Free energy of the Ising model with couplings of both signs on the PtS net with two types of bond

The infinite PtS net has sites A, B, C and D in each cell (x,y,z). With a bare letter meaning cell 0, the bonds of type 1 are the translates of A–B, A–B(−1,0,0), A–D(0,0,−1) and A–D(−1,0,−1); those of type 2 are the translates of B–C, B–C(0,−1,0), C–D and C–D(0,1,0). Each site has a spin + or −, and δᵢⱼ is 1 for equal spins and 0 otherwise. The Boltzmann weight has a factor (2/3)^δᵢⱼ for each bond of type 1 and (5/4)^δᵢⱼ for each bond of type 2. Up to a shift of the energy's zero, that is H = −ΣJσᵢσⱼ with βJ₁ = −0.203 and βJ₂ = 0.112. Z sums these weights on a box of N sites with free boundaries. Bound p = lim (ln Z)/N, which is −βf per site.

Bounds are rounded outwards (lower ones down, upper ones up). Gaps and percentages come from the printed numbers.

The best product state found is uniform. By Gibbs–Bogoliubov, p is at least any state's entropy plus its mean log weight, here ln 2 + (1/2) ln(2/3) + (1/2) ln(5/4), so p ≥ 0.6019.

Order the sites by z, then y, then x, then letter, and write the weight as a product of one factor W per site, which depends on that site and on a few earlier ones, its shield. Summing over the last site turns its W into a number R(shield), and so on backwards, so each site multiplies Z by between min R and max R. Moving a positive factor from some sites in one W to their translates in another leaves p unchanged, and can make R more even. Each site is numbered 0, and its shield 1, 2, … is the first k of its list, but always includes those before the semicolon, with which it interacts.
A: B(−1,0,0), D(0,0,−1), D(−1,0,−1); C(0,−1,0), D(1,0,−1), C(1,−1,0), D(2,0,−1), D(0,1,−1), D(1,1,−1), D(−1,0,0)
B: A, C(0,−1,0); D(1,0,−1), D(0,0,−1), C(1,−1,0), D(2,0,−1), D(0,1,−1), D(1,1,−1), D(−1,0,0), D(−1,1,−1)
C: B; C(0,−1,0), D(0,1,−1), D(−1,0,0), D(1,1,−1), D(−1,1,−1), C(−1,0,0), C(1,−1,0), D(0,2,−1), D(−2,0,0)
D: C, C(0,−1,0); D(−1,0,0), C(1,−1,0), D(−2,0,0), C(2,−1,0), D(0,−1,0), D(1,−1,0), D(−1,−1,0), D(−3,0,0)
Shield states are listed up to reversing all spins.

With nothing moved, only the sites that interact with site 0 matter.
A: W = (2/3)^(δ₀₁ + δ₀₂ + δ₀₃), so R(+++) = 8/27 + 1 = 35/27, R(++−) = R(+−+) = R(+−−) = 4/9 + 2/3 = 10/9.
B: W = (2/3)^δ₀₁ · (5/4)^δ₀₂, so R(++) = 5/6 + 1 = 11/6, R(+−) = 2/3 + 5/4 = 23/12.
C: W = (5/4)^δ₀₁, and R = 5/4 + 1 = 9/4 always.
D: W = (5/4)^(δ₀₁ + δ₀₂), so R(++) = 25/16 + 1 = 41/16, R(+−) = 2×5/4 = 5/2.
Hence 10/9 × 11/6 × 9/4 × 5/2 ≤ e^(4p) ≤ 35/27 × 23/12 × 9/4 × 41/16, and 0.609 ≤ p ≤ 0.666.

At k = 2, move factors from 1,2 of D to 0,2 of C.
A: W = (2/3)^(δ₀₁ + δ₀₂ + δ₀₃), so R(+++) = 8/27 + 1 = 35/27, R(++−) = R(+−+) = R(+−−) = 4/9 + 2/3 = 10/9.
B: W = (2/3)^δ₀₁ · (5/4)^δ₀₂, so R(++) = 5/6 + 1 = 11/6, R(+−) = 2/3 + 5/4 = 23/12.
C: W = (5/4)^δ₀₁ · (28/27)^δ₀₂, so R(++) = 35/27 + 1 = 62/27, R(+−) = 5/4 + 28/27 = 247/108.
D: W = (5/4)^(δ₀₁ + δ₀₂) · (27/28)^δ₁₂, so R(++) = 675/448 + 27/28 = 1107/448, R(+−) = 2×5/4 = 5/2.
Hence 10/9 × 11/6 × 247/108 × 1107/448 ≤ e^(4p) ≤ 35/27 × 23/12 × 62/27 × 5/2, and 0.610 ≤ p ≤ 0.665.

At k = 3, move factors from 1,2 of A to 0,3 of B; 2,3 of A to 0,3 of D and 1,2 of D to 0,2 of C.
A: W = (2/3)^(δ₀₁ + δ₀₂ + δ₀₃) · (12/13)^(δ₁₂ + δ₂₃), so R(+++) = 128/507 + 144/169 = 560/507, R(++−) = R(+−−) = 16/39 + 8/13 = 40/39, R(+−+) = 4/9 + 2/3 = 10/9.
B: W = (2/3)^δ₀₁ · (5/4)^δ₀₂ · (13/12)^δ₀₃, so R(+++) = 65/72 + 1 = 137/72, R(++−) = 5/6 + 13/12 = 23/12, R(+−+) = 13/18 + 5/4 = 71/36, R(+−−) = 2/3 + 65/48 = 97/48.
C: W = (5/4)^δ₀₁ · (49/48)^δ₀₂, so R(+++) = R(++−) = 245/192 + 1 = 437/192, R(+−+) = R(+−−) = 5/4 + 49/48 = 109/48.
D: W = (5/4)^(δ₀₁ + δ₀₂) · (13/12)^δ₀₃ · (48/49)^δ₁₂, so R(+++) = 325/196 + 48/49 = 517/196, R(++−) = 75/49 + 52/49 = 127/49, R(+−+) = R(+−−) = 65/48 + 5/4 = 125/48.
Hence 40/39 × 137/72 × 109/48 × 127/49 ≤ e^(4p) ≤ 10/9 × 97/48 × 437/192 × 517/196, and 0.610 ≤ p ≤ 0.651.

At k = 4, move factors from 1,2 of A to 0,3 of B; 1,3 of A to 0,4 of B; 2,3 of A to 0,3 of D; 1,2 of B to 0,4 of A; 1,4 of B to 0,2 of A; 1,2 of D to 0,2 of C; 1,3 of D to 0,4 of C and 2,3 of D to 4,0 of D.
A: W = (2/3)^(δ₀₁ + δ₀₂ + δ₀₃) · (14/15)^δ₁₂ · (12/13)^δ₁₃ · (23/25)^δ₂₃ · (21/22)^δ₀₄ · (43/44)^δ₀₂, so R(++++) = 0.219 + 0.793 = 1.012, R(+++−) = 0.9861, R(++−+) = 1.009, R(++−−) = 0.9993, R(+−++) = 0.9930, R(+−+−) = 0.41026 + 0.57406 ≈ 0.9843, R(+−−+) = 0.9851, R(+−−−) = 0.9948.
B: W = (2/3)^δ₀₁ · (5/4)^δ₀₂ · (15/14)^δ₀₃ · (13/12)^δ₀₄ · (22/21)^δ₁₂ · (44/43)^δ₁₄, so R(++++) = 2.109, R(+++−) = 2.070, R(++−+) = 2.116, R(++−−) = 2.089, R(+−++) = 2.071, R(+−+−) = 0.714 + 1.354 = 2.068, R(+−−+) = 2.109, R(+−−−) = 0.667 + 1.451 = 2.118.
C: W = (5/4)^δ₀₁ · (40/39)^δ₀₂ · (94/93)^δ₀₄, so R(++++) = R(++−+) = 1.296 + 1 = 2.296, R(+++−) = R(++−−) = 1.282 + 1.011 = 2.293, R(+−++) = R(+−−+) = 1.263 + 1.026 = 2.289, R(+−+−) = R(+−−−) = 1.250 + 1.037 = 2.287.
D: W = (5/4)^(δ₀₁ + δ₀₂) · (25/23)^δ₀₃ · (39/40)^δ₁₂ · (93/94)^δ₁₃ · (113/112)^(δ₀₄ − δ₂₃), so R(++++) = 2.594, R(+++−) = 1.6238 + 0.9646 ≈ 2.588, R(++−+) = 2.597, R(++−−) = 2.593, R(+−++) = 2.593, R(+−+−) = 2.592, R(+−−+) = 2.597, R(+−−−) = 1.239 + 1.359 = 2.598.
Hence, rounding outwards, 0.9843 × 2.068 × 2.286 × 2.588 ≤ e^(4p) ≤ 1.012 × 2.118 × 2.296 × 2.598, and 0.622 ≤ p ≤ 0.638.

Next, arbitrary moved factors are optimized for each side separately, the lower one by a local search. The upper bound is then the Markov entropy decomposition, which replaces the entropy per site by that of a site given its shield. Gaps are relative to Δ = p − 0.6020, the gain over uniformly random states, which is 0.0271 at the midpoint of the best bounds.
k | shield states | p ≥ | p ≤ | gap/Δ | time
1 | 9 | 0.609 | 0.666 | 210% | 0.08 s
2 | 10 | 0.612 | 0.663 | 188% | 0.09 s
3 | 16 | 0.612 | 0.647 | 129% | 0.1 s
4 | 32 | 0.6258 | 0.6328 | 26% | 0.1 s
6 | 128 | 0.6283 | 0.6299 | 5.9% | 0.2 s
8 | 512 | 0.62865 | 0.62949 | 3.1% | 0.5 s
10 | 2,048 | 0.62889 | 0.62922 | 1.2% | 2 s

The Bethe approximation, 0.62861, lies 1.0% of Δ below the best lower bound. At k = 8, the upper bound is 0.666 with nothing moved, no better with one-site factors, 0.62958 with pairs, no better with triples and 0.62949 with four-site factors, as with all factors.

The local distribution that attains the k = 10 upper bound has, uncertified, ⟨δᵢⱼ⟩ = 0.395 on type 1 and ⟨δᵢⱼ⟩ = 0.558 on type 2, against 0.500 and 0.500 in the product state. With the weight (5/4)^(δᵢⱼ) changed to w^(δᵢⱼ), w = 25/21 gives p ≤ 0.60233 and w = 21/16 gives p ≤ 0.65675. As p is convex in ln w, with slope ⟨δᵢⱼ⟩ on type 2, chords to p ≥ 0.62889 prove 0.544 ≤ ⟨δᵢⱼ⟩ ≤ 0.572, averaged over bonds of type 2.